Rydberg blockade on a 9-site patch of the maple-leaf lattice, at detuning Δ = 6

9 atoms sit on a triangular grid of spacing 1 (dots are empty):
   1   2   3
 4   5   .   6
   7   8   9
A radius of 1.9 blockades 22 pairs: 1–2, 1–4, 1–5, 1–7, 2–3, 2–4, 2–5, 2–6, 2–8, 3–5, 3–6, 3–9, 4–5, 4–7, 4–8, 5–7, 5–8, 5–9, 6–8, 6–9, 7–8, 8–9. No such pair may be doubly excited. In units of half the Rabi frequency, H = −Σ σˣᵢ − Δk on the allowed configurations, where k counts excited atoms and Δ = 6. Bound the lowest energy E₀.

Bounds, including those on Hψ/ψ, ⟨k⟩ and the cliques' levels, are rounded outwards (lower ones down, upper ones up). Widths come from the printed bounds.

Keeping the blockade only inside the cliques {1,7}, {2,4,5,8}, {3,6,9} enlarges the space, which can only lower the energy. Each clique is then a superatom whose drive grows as √size, with lowest level −(6 + √(36 + 4×4))/2 > −6.606, −(6 + √(36 + 4×3))/2 > −6.465 and −(6 + √(36 + 4×2))/2 > −6.317, so E₀ ≥ −6.606 − 6.465 − 6.317 = −19.388.

Off-diagonal elements are ≤ 0, so E₀ ≥ min Hψ/ψ for any ψ > 0 (Barta). The N(k) configurations with k excitations leave at most F(k) atoms free to be excited. Take ψ = 2.1ᵏ. Then Hψ/ψ (last column) is lowest for an excited set that leaves the most free:
k | N | such a set | its free atoms | F | −k/2.1 − 6k − 2.1F ≥
0 | 1 | {} | {1…9} | 9 | −18.9
1 | 9 | {1} | {3,6,8,9} | 4 | −14.88
2 | 14 | {1,3} | {8} | 1 | −15.06
3 | 2 | {1,3,8} | {} | 0 | −19.43
So this ψ gives E₀ ≥ −19.43. From above, ψ = 14ᵏ weights the rows by N×196ᵏ, mostly k = 2 (3.4%) and k = 3 (96.5%). The unrounded weights give ⟨k⟩ ≥ 2.965, so E₀ ≤ −(6 + 2/14)⟨k⟩ ≤ −18.21.

Now let ψ be any function of k. Barta gives E₀ ≥ −18.52 if every ratio r(k) = ψ(k+1)/ψ(k) has F(k)r(k) ≤ 18.52 − 6k − k/r(k−1). Rounding each down:
  r(0) = 18.52/9 → 2.057
  r(1) = (18.52 − 6 − 1/2.057)/4 → 3.008
  r(2) = (18.52 − 12 − 2/3.008)/1 → 5.855
and finally 18.52 − 18 − 3/5.855 ≈ 0.0076 ≥ 0. This is a tridiagonal eigenproblem with squared off-diagonals (k+1)F(k) = 9, 8, 3. Rayleigh's upper bound replaces F(k) by its mean (k+1)N(k+1)/N(k), giving 9, 2²×14/9 ≈ 6.22, 3²×2/14 ≈ 1.29.

Or each excited atom brings its own factor:
atoms | neighbours | factor | true occupation ≈
1, 7 | 1: {2,4,5,7} | 3.03 | 0.49
3, 9 | 3: {2,5,6,9} | 3.03 | 0.49
6 | 6: {2,3,8,9} | 0.35 | <0.0001
4 | 4: {1,2,5,7,8} | 0.24 | <0.0001
2, 8 | 2: {1,3,4,5,6,8} | 3.03 | 0.49
5 | 5: {1,2,3,4,7,8,9} | 0.24 | <0.0001
Of the 26 configurations, none is worse than the first of these three:
  {5,6} excited, none free: −12 − 1/0.24 − 1/0.35 ≥ −19.024
  {4,6} excited, none free: −12 − 1/0.24 − 1/0.35 ≥ −19.024
  none excited, all free: −6×3.03 − 2×0.24 − 0.35 ≥ −19.010
So E₀ ≥ −19.024, against −19.43 with one factor.

Barta's and Rayleigh's bounds, each optimized separately, with parameters counted after symmetry and widths relative to the 0.487811 that driving provably gains below −18:
  ψ(k), from the two tridiagonal eigenvalues (3 parameters): [−18.5131, −18.2257], 59%
  a factor per excited atom (6 parameters): [−18.9914, −18.4112], 119%
  × a function of k (8 parameters): [−18.5006, −18.4130], 18%
  × a factor per free atom (13 parameters): [−18.4905, −18.4877], 0.57%
  × pair factors at distance 2 in the blockade graph (15 parameters): [−18.487813, −18.487810], <0.001%
  eigenvector (all 26 configurations): [−18.487812, −18.487811]

Eigenvectors also give E₀ ≥ −17.7581 at Δ = 5.75 and −19.2192 at 6.25. By concavity in Δ, the ground state's ⟨k⟩ lies between 4(18.487811 − 17.7581) = 2.918844 and 4(19.2192 − 18.487811) = 2.925556. So a measurement finds one of the 2 maximum independent sets with probability ≥ ⟨k⟩ − 2 ≥ 0.918844 (numerically 0.92).